Raising a lower bound a few operators at a time: 7 electrons in 7 orbitals of the cyclohexadienyl radical

The cyclohexadienyl radical (C₆H₇, SMILES C1=C[CH]C=CC1, with its heavy atoms numbered from the left). Bond lengths in Å: C1–C2, C4–C5 1.36. We keep 7 electrons in 7 localized ROHF/6-31G orbitals of the doublet, and freeze the other 36. Filled in the mean field: 1 = σ(C1–C2), 2 = π(C1–C2), 3 = π(C4–C5). Half filled: 4 = p(C1) − p(C3) + p(C5). Empty: 5 = π*(C1–C2), 6 = π*(C4–C5), 7 = σ*(C1–C2).

Let a_p and b_p remove an up and a down electron from orbital p, and E_pq = a_p†a_q + b_p†b_q. Then H = Σ h_pq E_pq + ½ Σ (pq|rs) (E_pq E_rs − δ_qr E_ps) is defined by these rounded integrals, with h_pq = h_qp and (pq|rs) = (qp|rs) = (rs|pq). Any others are set to zero. That can drop small repulsion integrals, apart from their mean field, which we add to h. With that and the rounding, this H is only a model of the active space. Energies are in millihartree.
h11 = −3214, h22 = −2401, h33 = −1918, h44 = −1871, h55 = −2093, h66 = −1546, h77 = −1946, h17 = 35, h23 = −38, h24 = −75, h25 = 106, h26 = −4, h34 = 117, h35 = 7, h36 = −24, h45 = −105, h46 = −76, h56 = −72
(11|11) = 750, (11|22) = 478, (11|33) = 210, (11|44) = 292, (11|55) = 494, (11|66) = 210, (11|77) = 680, (22|22) = 414, (22|33) = 215, (22|44) = 290, (22|55) = 430, (22|66) = 216, (22|77) = 467, (33|33) = 414, (33|44) = 290, (33|55) = 216, (33|66) = 430, (33|77) = 207, (44|44) = 337, (44|55) = 300, (44|66) = 300, (44|77) = 291, (55|55) = 468, (55|66) = 219, (55|77) = 503, (66|66) = 468, (66|77) = 208, (77|77) = 669
(12|12) = 53, (14|14) = 10, (15|15) = 23, (17|17) = 148, (23|23) = 9, (24|24) = 56, (25|25) = 110, (26|26) = 9, (27|27) = 23, (34|34) = 56, (35|35) = 9, (36|36) = 110, (45|45) = 57, (46|46) = 57, (56|56) = 9, (57|57) = 38
(11|23) = −11, (11|24) = 76, (11|25) = −31, (11|26) = 10, (11|34) = −31, (11|35) = −11, (11|36) = −10, (11|45) = 62, (11|46) = 28, (22|17) = −18, (22|24) = 33, (22|25) = −40, (22|34) = −36, (22|36) = −8, (22|45) = 30, (22|46) = 35, (33|24) = −36, (33|25) = 8, (33|34) = 33, (33|36) = 40, (33|45) = −35, (33|46) = −30, (44|23) = 16, (44|24) = −34, (44|25) = 15, (44|26) = −15, (44|34) = −34, (44|35) = 15, (44|36) = −15, (44|45) = −33, (44|46) = 33, (44|56) = −17, (55|17) = −19, (55|24) = 37, (55|25) = −41, (55|34) = −40, (55|36) = −8, (55|45) = 36, (55|46) = 39, (66|24) = −40, (66|25) = 8, (66|34) = 37, (66|36) = 41, (66|45) = −39, (66|46) = −36, (77|23) = −9, (77|24) = 69, (77|25) = −32, (77|26) = 8, (77|34) = −32, (77|35) = −11, (77|36) = −10, (77|45) = 63, (77|46) = 30
(12|14) = 21, (12|47) = 10, (12|57) = 41, (14|57) = 15, (15|27) = 23, (15|47) = 8, (17|23) = −11, (17|24) = 35, (17|25) = 95, (17|26) = 10, (17|35) = −12, (17|45) = 40, (17|56) = 11, (23|24) = −17, (23|25) = −8, (23|26) = −8, (23|34) = −17, (23|35) = 8, (23|36) = 8, (23|45) = −16, (23|46) = 16, (24|25) = 25, (24|26) = 17, (24|34) = 14, (24|35) = −17, (24|45) = 53, (24|46) = −15, (24|56) = 16, (25|35) = −8, (25|45) = 28, (26|34) = 17, (26|35) = −8, (26|36) = −8, (26|45) = 16, (26|46) = −19, (26|56) = 8, (27|47) = 8, (34|35) = −17, (34|36) = −25, (34|45) = 15, (34|46) = −53, (34|56) = 16, (35|45) = −19, (35|46) = 16, (35|56) = −8, (36|46) = 28, (45|46) = −17, (45|56) = 17, (46|56) = −17, (47|57) = 9

E₀ is the lowest energy of this finite-basis H for 7 electrons with total spin 1/2. ⟨H⟩ is linear in the moments γ_pq = ⟨E_pq⟩ and Γ(pq|rs) = ⟨E_pq E_rs⟩ − δ_qr γ_ps, the spin-free one- and two-electron reduced density matrices (RDMs). As H is real, we can take the state to be real, with γ_pq = γ_qp and Γ(pq|rs) = Γ(rs|pq) = Γ(qp|sr). Minimizing ⟨H⟩ over all values of the moments that meet a chosen set of necessary conditions is a semidefinite program, and gives a lower bound (the variational 2-RDM method, or bootstrap).

Our operators are the excitations E_pq, the triplet excitations M_pq = √6 b_p†a_q, the singlet pairs S_pq = b_q a_p + b_p a_q, the triplet pairs T_pq = √6 a_q a_p, the hole pairs S† and T†, and c_p = √2 a_p and c†. The square roots only clear fractions. Averaging a state over all directions of its spin leaves γ and Γ unchanged, so we always do so, for trial states too. Then γ and Γ determine the averages of our operators' products. Normal ordering gives
⟨M_pq†M_rs⟩ = 3δ_pr γ_qs − Γ(qp|rs) − 2Γ(qs|rp)
⟨S_pq†S_rs⟩ = Γ(pr|qs) + Γ(ps|qr)
For holes, add 2δ_pq w_rs + 2δ_rs w_pq − δ_ps w_rq − δ_rq w_ps to each Γ(pq|rs), where w = δ − γ.

The N-representability conditions that we impose are:
- Sum rules, two for the number of electrons and one for the total spin: Σ γ_pp = 7, Σ_r Γ(pq|rr) = 6γ_pq and Σ Γ(pq|qp) = −12.
- Box bounds: 0 ≤ γ_pp ≤ 2, 0 ≤ Γ(pp|qq) ≤ 4, and any other γ is within ±1 and Γ within ±2.
- ⟨A†A⟩ ≥ 0 for each single operator A above.
- The square O†O has ⟨O†O⟩ ≥ 0 for every real combination O of the operators in a chosen basis, so that their moment matrix ⟨A†B⟩ is positive semidefinite. It has a block for each type of operator, and the constant 1 counts as type E. Complete blocks give the P (S, T), Q (S†, T†) and G (E, M) conditions.

This H is small enough to diagonalize, so we do that first. To make a trial state, we take the main kets of the exact lowest state, and optimize and round their amplitudes. This trial state, which we don't normalize, gives an upper bound. In its kets, pq creates the singlet pair a_p†b_q† + a_q†b_p†, pp creates a_p†b_p†, and a lone p creates a_p†.
ψ = 200|11 22 33 4⟩ − 29|11 22 66 4⟩ − 27|11 33 55 4⟩ − 25|11 22 46 3⟩ + 24|11 33 45 2⟩ − 12|11 22 36 4⟩ + 12|11 25 33 4⟩ − 11|22 33 77 4⟩ − 8|11 22 44 6⟩ + 8|11 22 66 3⟩ + 7|11 33 55 2⟩ + 6|11 33 44 5⟩ + 5|11 26 44 3⟩ − 5|17 25 33 4⟩ − 4|11 22 35 6⟩ + 4|11 24 66 5⟩ − 4|11 26 33 5⟩ − 4|11 34 55 6⟩ − 4|11 35 44 2⟩ + 4|11 55 66 4⟩ + 4|12 33 57 4⟩ + 3|11 26 35 4⟩ − 3|17 22 33 5⟩ + 3|17 33 44 2⟩ − 2|11 22 56 4⟩ − 2|11 23 55 4⟩ − 2|11 23 66 4⟩ + 2|11 25 66 4⟩ − 2|11 33 77 4⟩ − 2|11 36 55 4⟩ + 2|22 66 77 4⟩ + 2|33 55 77 4⟩ + |17 22 35 4⟩ + |17 25 46 3⟩ + |17 25 66 4⟩ − |17 26 33 4⟩ + |24 33 77 5⟩
Its energy is U ≈ −10331.215, and its correlation energy, counted from its first ket, is 82. The orbitals hold 1.99, 1.93, 1.93, 1.00, 0.07, 0.07 and 0.01 electrons. By the gap we mean U minus the lower bound, and by a gain or loss a rise or fall of the lower bound. We also solve with complete blocks beforehand, and use that bound and E₀ to judge our progress and decide when to stop.

We start from 21 operators, and add 48 by a quick search that, after each solve, takes the candidate with the highest estimated gain per operator. That gives this basis:
Complete blocks: T
Block M: M11, M12, M14, M22, M23, M24, M25, M32, M33, M34, M35, M36, M42, M43, M44, M45, M46, M53, M54, M55, M56, M57, M62, M64, M66
Block S: S25, S33, S44, S66
Block S†: all but S23†, S25†, S26†, S33†, S34†, S35†, S44†, S46† and S56†
The bound is then −11536.

At each step we look for single operators or small groups that would rule out the current minimizer, and shortlist them, mainly by cheap estimates that use ψ. We try each candidate by solving again, and keep the one that raises the bound most per operator. Those that we show or work through are picked afterwards: the winner, and a sample that favours large gains and violations. Choices are made before rounding, and ties or very near ties are broken arbitrarily. Gains, losses and computed bounds follow from the rounded gaps, so a very small gain or loss shows as zero. Moments, matrix entries, weights and other diagnostics are each rounded from unrounded values, so they can disagree in the last digits, or show as zero when small. Numbers are computed in floating point unless they are called proved. Proved bounds are rounded outwards, and the windows between them come from the printed numbers, as do percentages. By the minimizer we mean the optimal moments, taken near their analytic centre if they aren't unique.

The dual solution is a certificate: it writes ⟨H⟩ as the bound plus nonnegative terms, such as weighted squares. A term's slack is its value in ψ, so the slacks add up to the gap and show where the bound, or ψ, falls short. In a tight certificate, an operator's square can therefore have a large weight only if the operator nearly annihilates ψ. A certificate's split into squares isn't unique, so squares that we quote in different places can come from different splits. If a square averages to −v at the minimizer, forcing it up to zero should raise the bound by about kv²/2, where k is its stiffness. A new operator often gains more than that, since it allows other squares too. One extra solve gives the stiffness of every square: 1/k = gᵀ(∇²Φ)⁻¹g, where g is the gradient of that average with respect to the independent moments, and Φ = −μ Σ log det is the interior-point solver's barrier, summed over the blocks and scalar inequalities, at the central path's point with μ = gap/200.

Step 1. The gap is 1205. We try 30 candidates, and show 11.
Slack in each block or other part of the certificate, leaving out any that rounds to zero: box bounds 21, single operators 16, M 440, S 60, S† 377, T 291.
Terms with most slack, taking at most one from each block: the square of M64 + 0.88 M43 + 0.74 M62 − 0.74 M44 + … with weight 16 has 182; the square of S57† + 0.67 S12† + 0.56 S47† + 0.31 S14† + … with weight 71 has 146.
(a) The minimizer has Γ(14|14) = −2 (0.00 in ψ; coefficient 10 in ⟨H⟩, counting every term with this moment), γ11 = 1.49, γ44 = 1.05, Γ(11|11) = 1.07 and Γ(44|44) = 0.58. For O = S11† + 0.9 S44†,
⟨O†O⟩ = [4 − 4γ11 + 2Γ(11|11)] + 0.81[4 − 4γ44 + 2Γ(44|44)] + 3.6Γ(14|14) = 0.18 + 0.78 − 7.20 = −6.24, against 0.03 in ψ.
Adding S44† would give the enlarged matrix the lowest eigenvalue −3.9, whose eigenvector's square has stiffness 6.7, which suggests a gain of 51. It gains 113.
(b) The minimizer has Γ(26|54) = −0.35 (0.00 in ψ; coefficient 32 in ⟨H⟩), Γ(24|56) = −0.23 (0.00 in ψ; coefficient 32 in ⟨H⟩), Γ(46|64) = −0.36 (−0.01 in ψ; coefficient 57 in ⟨H⟩), Γ(22|55) = 0.12, Γ(25|52) = −0.06 and Γ(44|66) = 0.36. For O = S25 + S46,
⟨O†O⟩ = [Γ(22|55) + Γ(25|52)] + [Γ(44|66) + Γ(46|64)] + 2[Γ(24|56) + Γ(26|54)] = 0.06 + 0.00 − 1.16 = −1.10, against 0.07 in ψ.
Adding S46 would give eigenvalue −0.95 and stiffness 88, so we expect 40. It gains 46.
(c) The minimizer has Γ(44|77) = 0.87 (0.01 in ψ), Γ(45|77) = −0.42 (0.00 in ψ; coefficient 126 in ⟨H⟩), Γ(47|75) = −0.46 (0.00 in ψ; coefficient 18 in ⟨H⟩), γ77 = 0.47, Γ(47|74) = −0.34, Γ(55|77) = 0.02 and Γ(57|75) = −0.02. For O = M47 − 0.6 M57,
⟨O†O⟩ = [3γ77 − 2Γ(44|77) − Γ(47|74)] + 0.36[3γ77 − 2Γ(55|77) − Γ(57|75)] + 1.2[2Γ(45|77) + Γ(47|75)] = 0.01 + 0.50 − 1.56 = −1.05, against 0.03 in ψ.
Adding M47 would give eigenvalue −1.1 and stiffness 26, so we expect 16. It gains 43.
Gains from other candidates: E14 and E41 → 18; M17 → 44; M27 → 21; M41 → 20; M77 → 74; S34 → 12; S36 → 44; S55 → 9.
We keep S44†.

Step 2. The gap is 1092. We try 30 candidates, and show 9.
(a) The minimizer has Γ(57|76) = 0.73 (0.00 in ψ; coefficient 0 in ⟨H⟩) and Γ(55|66) = 1.22 (0.01 in ψ). For A = M56, B = M77 and C = M42,
⟨A†A⟩ = 3γ66 − 2Γ(55|66) − Γ(56|65) = 1.03
⟨A†B⟩ = −Γ(56|77) − 2Γ(57|76) = −2.31, ⟨B†B⟩ = 3γ77 − 3Γ(77|77) = 1.34
⟨A†C⟩ = −Γ(24|56) − 2Γ(26|54) = 0.86, ⟨B†C⟩ = −Γ(24|77) − 2Γ(27|74) = 1.70, ⟨C†C⟩ = 3γ22 − 2Γ(22|44) − Γ(24|42) = 2.27
So O = A + B − 0.6C has ⟨O†O⟩ = −4.5, against 1.3 in ψ.
Adding M77 would give eigenvalue −5.2 and stiffness 4.5, so we expect 61. It gains 86.
(b) The minimizer has Γ(56|77) = 0.84 (0.00 in ψ; coefficient 0 in ⟨H⟩), Γ(57|76) = 0.73 (0.00 in ψ; coefficient 0 in ⟨H⟩), Γ(66|77) = 0.58 (0.00 in ψ), γ77 = 0.45, Γ(55|77) = 0.02, Γ(57|75) = −0.02 and Γ(67|76) = 0.17. For O = M67 + 0.8 M57,
⟨O†O⟩ = [3γ77 − 2Γ(66|77) − Γ(67|76)] + 0.64[3γ77 − 2Γ(55|77) − Γ(57|75)] − 1.6[2Γ(56|77) + Γ(57|76)] = 0.02 + 0.85 − 3.86 = −2.99, against 0.05 in ψ.
Adding M67 would give eigenvalue −2.0 and stiffness 4.4, so we expect 9. It gains 25.
Gains from other candidates: M13 → 19; M17 → 46; M27, M47 and M67 → 102; M75 → 8; S17 → 35; S45 → 6; S46† → 36.
We keep M77, which flips the spin in σ*(C1–C2).

Step 3. The gap is 1006. We try 29 candidates, and show 7.
The off-diagonal moments that lower the minimizer's energy most, relative to ψ, are Γ(11|24) = −0.64 (−0.01 in ψ; coefficient 152 in ⟨H⟩), Γ(11|45) = −0.65 (0.01 in ψ; coefficient 124 in ⟨H⟩) and Γ(24|77) = −0.52 (0.00 in ψ; coefficient 138 in ⟨H⟩).
The minimizer has Γ(17|66) = −1.31 (0.00 in ψ; coefficient 0 in ⟨H⟩), Γ(11|66) = 1.86 (0.14 in ψ), γ66 = 0.98, Γ(16|61) = −0.78, Γ(16|67) = −0.17, Γ(66|77) = 0.69 and Γ(67|76) = 0.07. For O = M16 − 0.8 M76,
⟨O†O⟩ = [3γ66 − 2Γ(11|66) − Γ(16|61)] + 0.64[3γ66 − 2Γ(66|77) − Γ(67|76)] + 1.6[Γ(16|67) + 2Γ(17|66)] = 0.00 + 0.95 − 4.46 = −3.51, against 0.14 in ψ.
Adding M16 and M76 would give eigenvalue −2.7 and stiffness 7.0, so we expect 26. They gain 16, and separately they gain 2 and 2.
Other candidates:
add | lowest eigenvector of the enlarged matrix | eigenvalue −v | eigenvector's square in ψ | k | kv²/2 | gain
M17 | 0.7 M17 − 0.4 M22 − 0.4 M77 − 0.3 M66 + … | −3.0 | 0.20 | 3.2 | 14 | 22
M63 | 0.5 M63 − 0.4 M64 − 0.3 M24 − 0.3 M62 + … | −1.3 | 2.9 | 12 | 10 | 47
M71 | 0.5 M71 − 0.4 M11 − 0.4 M22 − 0.3 M33 + … | −2.1 | 1.7 | 4.1 | 9 | 17
S45 | 0.7 S45 − 0.5 S33 − 0.4 S44 + 0.4 S25 + … | −0.50 | 0.79 | 79 | 10 | 9
S25† | 0.7 S25† + 0.6 S17† − 0.3 S55† − 0.1 S22† + … | −1.2 | 0.43 | 17 | 12 | 51
T14†, T15† | 0.8 T15† + 0.6 T14† | −1.1 | 0.03 | 66 | 40 | 27
We keep S25†, which puts a singlet pair into π(C1–C2) and π*(C1–C2). Since S25† puts an electron into the nearly full π(C1–C2), it nearly annihilates ψ, and its square averages to only 0.013 there. The new certificate has S25† in the square of S17† + 0.38 S25† + 0.28 S45† − 0.27 S36† + …, with weight 85, and its cross terms with S25† supply 65 of the coefficient 82 of Γ(12|75) in ⟨H⟩.

Step 4. The gap is 955. We try 30 candidates, and show 6.
Gains from some candidates: M17 → 21; M63 → 38; M65 → 41; S17, S55 and S77 → 37; S36, S45 and S46 → 58; T14† and T15† → 28.
A larger group can help where its members can't. So when progress is slow, we may also add many of a block's operators at once, and repeatedly drop those that the certificate needs least. Of the groups along the way that are small enough for one step (never over 14) and keep over 15% of the gain that the pruning starts with, we take the one that gains most per operator. Blocks that are hardly violated or lack fewer than four operators are left out. A dash means that the operators added gain too little to be worth pruning, or that pruning left no such group.
block | lowest eigenvalue if complete | missing operators | gain from all | group left by pruning | its gain | per operator
E | −4.2 | 50 | 923 | 1, E11, E17, E22, E42, E45, E52, E55, E77 | 415 | 46
M | −4.1 | 23 | 302 | M15, M65 | 81 | 41
S | −2.9 | 24 | 379 | S15, S24, S26, S27, S34, S36, S45, S46, S47, S56, S57 | 224 | 20
S† | −2.1 | 7 | 237 | S33†, S34†, S46† | 147 | 49
T† | −3.5 | 21 | 205 | T12†, T14†, T15† | 66 | 22
c | −0.069 | 7 | 1 | – | – | –
c† | −0.065 | 7 | 1 | – | – | –
We keep S33†, S34† and S46†.

Step 5. The gap is 808. We try 30 candidates, and show 10.
(a) The minimizer has Γ(11|24) = −0.93 (−0.01 in ψ; coefficient 152 in ⟨H⟩) and Γ(17|44) = 0.60 (0.00 in ψ; coefficient 0 in ⟨H⟩). For A = M14, B = M12 and C = M74,
⟨A†A⟩ = 3γ44 − 2Γ(11|44) − Γ(14|41) = 0.44
⟨A†B⟩ = 3γ24 − 2Γ(11|24) − Γ(12|41) = 0.63, ⟨B†B⟩ = 3γ22 − 2Γ(11|22) − Γ(12|21) = 0.91
⟨A†C⟩ = −Γ(14|47) − 2Γ(17|44) = −0.96, ⟨B†C⟩ = −Γ(12|47) − 2Γ(17|42) = 0.22, ⟨C†C⟩ = 3γ44 − 2Γ(44|77) − Γ(47|74) = 1.69
So O = A − 0.6B + 0.5C has ⟨O†O⟩ = −0.66, against 0.78 in ψ.
Adding M74 would give eigenvalue −0.41 and stiffness 19, so we expect 2. It gains 4.
(b) The minimizer has Γ(11|45) = −0.55 (0.01 in ψ; coefficient 124 in ⟨H⟩), Γ(11|55) = 0.60 (0.13 in ψ), γ45 = 0.16 (0.01 in ψ; coefficient −210 in ⟨H⟩), γ44 = 0.95, γ55 = 0.54, Γ(11|44) = 1.44, Γ(14|41) = −0.47, Γ(14|51) = 0.28 and Γ(15|51) = 0.13. For O = M15 − 0.9 M14,
⟨O†O⟩ = [3γ55 − 2Γ(11|55) − Γ(15|51)] + 0.81[3γ44 − 2Γ(11|44) − Γ(14|41)] − 1.8[3γ45 − 2Γ(11|45) − Γ(14|51)] = 0.29 + 0.36 − 2.34 = −1.69, against 0.02 in ψ.
Adding M15 would give eigenvalue −1.3 and stiffness 48, so we expect 41. It gains 47.
(c) The minimizer has Γ(57|57) = −1.01 (0.00 in ψ; coefficient 38 in ⟨H⟩), γ77 = 0.38, Γ(55|77) = 0.13 and Γ(57|75) = −0.13. For O = M57 − 0.9 M75,
⟨O†O⟩ = [3γ77 − 2Γ(55|77) − Γ(57|75)] + 0.81[3γ55 − 2Γ(55|77) − Γ(57|75)] + 5.4Γ(57|57) = 1.01 + 1.21 − 5.45 = −3.23, against 0.19 in ψ.
Adding M75 would give eigenvalue −2.0 and stiffness 12, so we expect 24. It gains 16.
Gains from other candidates: E11, E33 and E45 → 60; M17 → 9; M65 → 39; S55 and S77 → 28; S23†, S26† and S56† → 70; S26† → 17; T14† and T15† → 34.
We keep M15, which moves an electron from π*(C1–C2) to σ(C1–C2) and flips its spin. Since M15 puts an electron into the nearly full σ(C1–C2), it nearly annihilates ψ, and its square averages to only 0.013 there. The new certificate has M15 in the square of M14 − 0.57 M12 − 0.54 M15 − 0.05 M57, with weight 47, and its cross terms with M15 supply 102 of the coefficient 124 of Γ(11|45) in ⟨H⟩.

Step 6. The gap is 761. We try 30 candidates, and show 9.
Terms with most slack: the square of S11† + 0.88 S55† + 0.79 S22† + 0.77 S77† + … with weight 23 has 97; the square of T57 + 0.47 T47 − 0.45 T12 − 0.2 T14 + … with weight 78 has 92; the square of M44 + 0.95 M56 + 0.47 M33 − 0.41 M64 + … with weight 14 has 78.
The minimizer has Γ(33|44) = 0.58 (1.93 in ψ), Γ(66|66) = 0.018 (0.043 in ψ), Γ(46|46) = −0.11 (0.00 in ψ; coefficient 57 in ⟨H⟩), Γ(34|43) = −0.19, Γ(34|44) = 0.02, Γ(36|46) = −0.073 and Γ(44|44) = 0.74. For O = S66 + 0.3 S34 + 0.1 S44,
⟨O†O⟩ = 2Γ(66|66) + 0.09[Γ(33|44) + Γ(34|43)] + 0.02Γ(44|44) + 1.2Γ(36|46) + 0.4Γ(46|46) + 0.12Γ(34|44) = 0.036 + 0.035 + 0.015 − 0.088 − 0.044 + 0.002 = −0.044, against 0.13 in ψ.
Adding S34 would give eigenvalue −0.077 and stiffness 230, so we expect 1. It gains 3.
Other candidates:
add | eigenvector | −v | in ψ | k | kv²/2 | gain
E11, E33, E66 | 0.6 E11 − 0.6 E33 − 0.5 E66 | −0.76 | 0.028 | 400 | 116 | 96
M26 | 0.7 M26 − 0.3 M23 + 0.3 M46 − 0.3 M25 + … | −1.4 | 0.26 | 24 | 24 | 35
M65 | 0.8 M65 + 0.3 M55 + 0.3 M35 − 0.3 M45 + … | −1.9 | 0.19 | 6.3 | 11 | 48
M75 | 0.7 M57 − 0.7 M75 + 0.1 M14 − 0.05 M15 + … | −2.1 | 0.11 | 11 | 24 | 12
S55, S77 | 0.7 S77 + 0.7 S55 + 0.08 S66 − 0.04 S44 + … | −2.1 | 0.05 | 30 | 66 | 27
S77 | 0.9 S77 − 0.4 S44 − 0.2 S66 + 0.2 S25 + … | −0.42 | 0.016 | 21 | 2 | 4
S23† | 0.6 S23† + 0.6 S46† + 0.3 S36† − 0.3 S34† + … | −0.62 | 0.41 | 50 | 10 | 17
S26†, S56† | 0.6 S46† − 0.4 S26† − 0.4 S56† − 0.3 S66† + … | −0.86 | 0.91 | 71 | 26 | 45
We keep M65, which moves an electron from π*(C1–C2) to π*(C4–C5) and flips its spin.

Step 7. The gap is 713. We try 31 candidates, and show 11.
(a) The minimizer has Γ(57|57) = −1.05 (0.00 in ψ; coefficient 38 in ⟨H⟩), Γ(55|55) = 0.19 and Γ(77|77) = 0. For O = S77 + 0.9 S55,
⟨O†O⟩ = 2Γ(77|77) + 1.62Γ(55|55) + 3.6Γ(57|57) = 0.00 + 0.31 − 3.78 = −3.47, against 0.08 in ψ.
Adding S55 and S77 would give eigenvalue −1.9 and stiffness 30, so we expect 54. They gain 23, and separately they gain 1 and 3.
(b) The minimizer has Γ(22|66) = 1.35 (0.13 in ψ) and Γ(24|66) = 0.55 (0.01 in ψ; coefficient −80 in ⟨H⟩). For A = M26, B = M25, C = M46 and D = M43,
⟨A†A⟩ = 3γ66 − 2Γ(22|66) − Γ(26|62) = 0
⟨A†B⟩ = 3γ56 − 2Γ(22|56) − Γ(25|62) = 0.37, ⟨B†B⟩ = 3γ55 − 2Γ(22|55) − Γ(25|52) = 1.41
⟨A†C⟩ = −2Γ(24|66) − Γ(26|64) = −1.10, ⟨B†C⟩ = −2Γ(24|65) − Γ(25|64) = 0.82, ⟨C†C⟩ = 3γ66 − 2Γ(44|66) − Γ(46|64) = 2.09
⟨A†D⟩ = −2Γ(24|36) − Γ(26|34) = 0.72, ⟨B†D⟩ = −2Γ(24|35) − Γ(25|34) = −1.10, ⟨C†D⟩ = 3γ36 − Γ(34|46) − 2Γ(36|44) = 0.26, ⟨D†D⟩ = 3γ33 − 2Γ(33|44) − Γ(34|43) = 2.96
So O = A − 0.5B + 0.5C − 0.4D has ⟨O†O⟩ = −1.7, against 0.58 in ψ.
Adding M26 would give eigenvalue −1.3 and stiffness 32, so we expect 27. It gains 39.
Gains from other candidates: E11, E33 and E66 → 93; M71 → 7; M75 → 10; S24 → 3; S36 → 1; S45 → 3; S77 → 3; S23† → 19; S23†, S26† and S56† → 68.
We keep M26, which moves an electron from π*(C4–C5) to π(C1–C2) and flips its spin. The new certificate has M26 in the square of M26 + 0.54 M65 + 0.37 M46 − 0.25 M25 + …, with weight 34, and its cross terms with M26 supply −50 of the coefficient −80 of Γ(24|66) in ⟨H⟩.

Step 8. The gap is 674. We try 30 candidates, and show 6.
Off the diagonal, the energy is lowered most by Γ(11|24) = −0.96 (−0.01 in ψ; coefficient 152 in ⟨H⟩), Γ(24|77) = −0.61 (0.00 in ψ; coefficient 138 in ⟨H⟩), Γ(17|24) = −0.91 (−0.03 in ψ; coefficient 70 in ⟨H⟩) and Γ(17|17) = −0.40 (−0.11 in ψ; coefficient 148 in ⟨H⟩).
Gains from some candidates: E11, E33 and E66 → 94; M17 → 12; M63 → 13; M73 → 3; M75 → 10; T12† and T27† → 9.
We again try pruning whole blocks.
block | lowest eigenvalue if complete | missing operators | gain from all | group left by pruning | its gain | per operator
E | −3.3 | 50 | 647 | E11, E33, E42, E66, E77 | 176 | 35
M | −3.5 | 20 | 155 | M27, M47, M75 | 46 | 15
S | −2.1 | 24 | 226 | S15, S26, S27, S46, S47, S57 | 59 | 10
S† | −0.92 | 4 | 61 | – | – | –
T† | −2.2 | 21 | 147 | T12†, T14†, T15† | 42 | 14
We keep E11, E33, E42, E66 and E77.

Step 9. The gap is 498. We try 31 candidates, and show 10.
Slack by part: box bounds 1, single operators 9, E 10, M 119, S 4, S† 199, T 156.
Terms with most slack: the square of S55† + 0.91 S22† + 0.87 S11† + 0.66 S77† + … with weight 20 has 91; the square of T57 + 0.48 T47 − 0.37 T12 − 0.18 T37 + … with weight 94 has 74.
Off the diagonal, the energy is lowered most by Γ(17|25) = −0.64 (−0.13 in ψ; coefficient 190 in ⟨H⟩), Γ(57|57) = −1.35 (0.00 in ψ; coefficient 38 in ⟨H⟩) and Γ(17|17) = −0.38 (−0.11 in ψ; coefficient 148 in ⟨H⟩).
add | eigenvector | −v | in ψ | k | kv²/2 | gain
E17 | 0.8 E17 + 0.4 E66 + 0.3 E42 + 0.2 E33 + … | −0.40 | 0.11 | 110 | 9 | 13
E17, E25, E71 | 0.6 E17 + 0.4 E25 + 0.4 E66 + 0.3 E71 + … | −0.84 | 0.23 | 110 | 39 | 49
E17, E52 | 0.7 E17 + 0.4 E66 + 0.3 E52 + 0.3 E33 + … | −0.62 | 0.18 | 170 | 33 | 43
E25 | 0.5 E25 − 0.5 E11 + 0.4 E33 + 0.4 E66 + … | −0.25 | 0.028 | 140 | 4 | 11
E44 | 0.6 E11 + 0.5 E77 − 0.4 E44 − 0.4 E66 + … | −0.27 | 0.020 | 510 | 19 | 36
E45 | 0.7 E45 − 0.4 E33 + 0.4 E11 + 0.4 E77 + … | −0.43 | 0.015 | 170 | 16 | 19
M13 | 0.7 M13 + 0.5 M12 + 0.4 M15 − 0.2 M14 + … | −0.62 | 0.028 | 22 | 4 | 6
M75 | 0.7 M57 − 0.7 M75 + 0.1 M14 + 0.06 M12 + … | −3.5 | 0.11 | 10 | 61 | 31
S55, S77 | 0.7 S77 + 0.7 S55 − 0.04 S44 + … | −2.7 | 0.05 | 29 | 106 | 40
T34†, T35†, T36† | 0.8 T34† − 0.5 T36† − 0.3 T35† | −0.93 | 0.050 | 40 | 17 | 19
We keep E44. The new certificate has E44 in the square of E77 + 0.98 E11 − 0.75 E33 − 0.34 E44 + 0.28 E42 + …, with weight 89, and its cross terms with E44 supply −17 of the coefficient −68 of Γ(24|44) in ⟨H⟩.

In tables, O combines the new operators, and perhaps some already in the basis, so that its square has a negative average at the minimizer.

Steps 10 to 24, showing only what we keep:
step | gap | add | O | ⟨O†O⟩ | in ψ | gain
10 | 462 | M75 | M57 − 0.9 M75 | −6.9 | 0.19 | 28
11 | 434 | E45 | E45 − 0.6 E33 + 0.5 E11 | −0.57 | 0.12 | 28
12 | 406 | E17, E25, E52, E71 | E17 + 0.7 E25 + 0.5 E52 + 0.4 E71 | −1.1 | 0.41 | 126
13 | 280.2 | 1 | E66 + 0.9 E33 − 1.7 | −0.23 | 0.017 | 28.4
14 | 251.8 | E24 | E17 + 0.7 E24 + 0.2 E42 + 0.2 E71 | −0.21 | 0.12 | 22.4
15 | 229.4 | E54 | E17 + 0.5 E45 + 0.5 E54 + 0.2 E71 | −0.21 | 0.29 | 23.3
16 | 206.1 | E26, E43, E46, E53 | E26 − E46 + 0.7 E43 − 0.5 E53 | −1.7 | 0.60 | 76.7
17 | 129.4 | E32 | E17 − 0.8 E32 | −0.36 | 0.061 | 16.3
18 | 113.1 | M47 | M47 − 0.9 M75 | −4.2 | 0.17 | 7.6
19 | 105.5 | E65 | E65 + 0.7 E17 + 0.5 E32 | −0.24 | 0.12 | 8.8
20 | 96.7 | E62 | E17 − 0.4 E25 − 0.3 E46 + 0.2 E62 | −0.070 | 0.076 | 8.3
21 | 88.4 | E34, E36, E63, E64 | E36 − 0.8 E24 − 0.4 E34 + 0.3 E63 + 0.3 E64 | −0.52 | 0.11 | 30.0
22 | 58.4 | E35 | E35 − 0.6 E45 − 0.3 E42 | −0.12 | 0.034 | 7.6
23 | 50.8 | E23 | E17 − 0.8 E23 | −0.22 | 0.059 | 4.7
24 | 46.1 | E56 | E56 + 0.9 E17 | −0.22 | 0.081 | 4.4

With 39 operators added, the bound is −10372.9 and the gap is 41.7. We stop here to keep the program small.

Gains from completing one block: E → 14.7; M → 15.7; S → 17.6; S† → 1.1; T† → 1.5.
Completing every block, which gives all of P, Q and G, would leave a gap of 16.47. Adding the T1 and T2 conditions as well, ⟨O†O + OO†⟩ ≥ 0 for every cubic O, would leave 6.04.

To see which of the first 18 choices still matter, we take each out of the final basis in turn:
operators | gain when added | loss if removed now
S44† | 113 | 21.7
M77 | 86 | 2.2
S25† | 51 | 0.2
S33†, S34†, S46† | 147 | 2.0
M15 | 47 | 0.1
M65 | 48 | 1.6
M26 | 39 | 0.8
E11, E33, E42, E66, E77 | 176 | 428
E44 | 36 | 58.4
M75 | 28 | 57.0
E45 | 28 | 61.2
E17, E25, E52, E71 | 126 | 178.3
1 | 28.4 | 35.8
E24 | 22.4 | 32.7
E54 | 23.3 | 28.7
E26, E43, E46, E53 | 76.7 | 47.5
E32 | 16.3 | 8.2
M47 | 7.6 | 11.4

The sum-of-squares certificate for the conditions that we chose, rounded to rational numbers and verified in exact arithmetic, proves E₀ ≥ −10373.0. These are some of its main squares:
weight | operator | slack
378 | E17 + 0.23 E25 + 0.14 E52 − 0.23 + … | 2.8
240 | E66 + 0.93 E33 + 0.45 E44 − 2.36 + … | 1.5
163 | E36 + 0.28 E46 − 0.25 E34 + 0.21 E63 + … | 2.0
119 | E25 + 0.24 E24 + 0.21 E52 − 0.19 + … | 2.1
55 | E46 − 0.73 E45 − 0.72 E24 − 0.66 E34 + … | 3.4
32 | S22† + 0.41 S24† + 0.24 S55† + 0.14 S77† + … | 3.4
To see why E17 and E52 go together, note that E17|17 25 33 4⟩ = 2 E52|11 22 33 4⟩ and E17|12 33 57 4⟩ = −E52|11 22 33 4⟩. In ψ, |17 25 33 4⟩, |12 33 57 4⟩ and |11 22 33 4⟩ have amplitudes −5, 4 and 200, so they cancel in E17 + 0.07 E52. Its square averages to 0.0079 in ψ, against 0.017 for E17 alone.
The sum E33 + E66 counts the electrons in π(C4–C5) and π*(C4–C5) together, and that number fluctuates much less than its parts: its variance is 0.0051 in ψ, against 0.11 for E66 alone.
Note that E36|11 22 66 4⟩ = E63|11 22 33 4⟩. These kets have amplitudes −29 and 200 in ψ, so they cancel in E36 + 0.14 E63. Its square averages to 0.0050 in ψ, against 0.045 for E36 alone.

With the trial state, we have proved −10373.0 ≤ E₀ ≤ −10331.2, a window of 41.8, or 51% of ψ's correlation energy. Our earlier diagonalization gave E₀ ≈ −10335.1, so the lower bound is off by 37.9 and the upper by 3.9.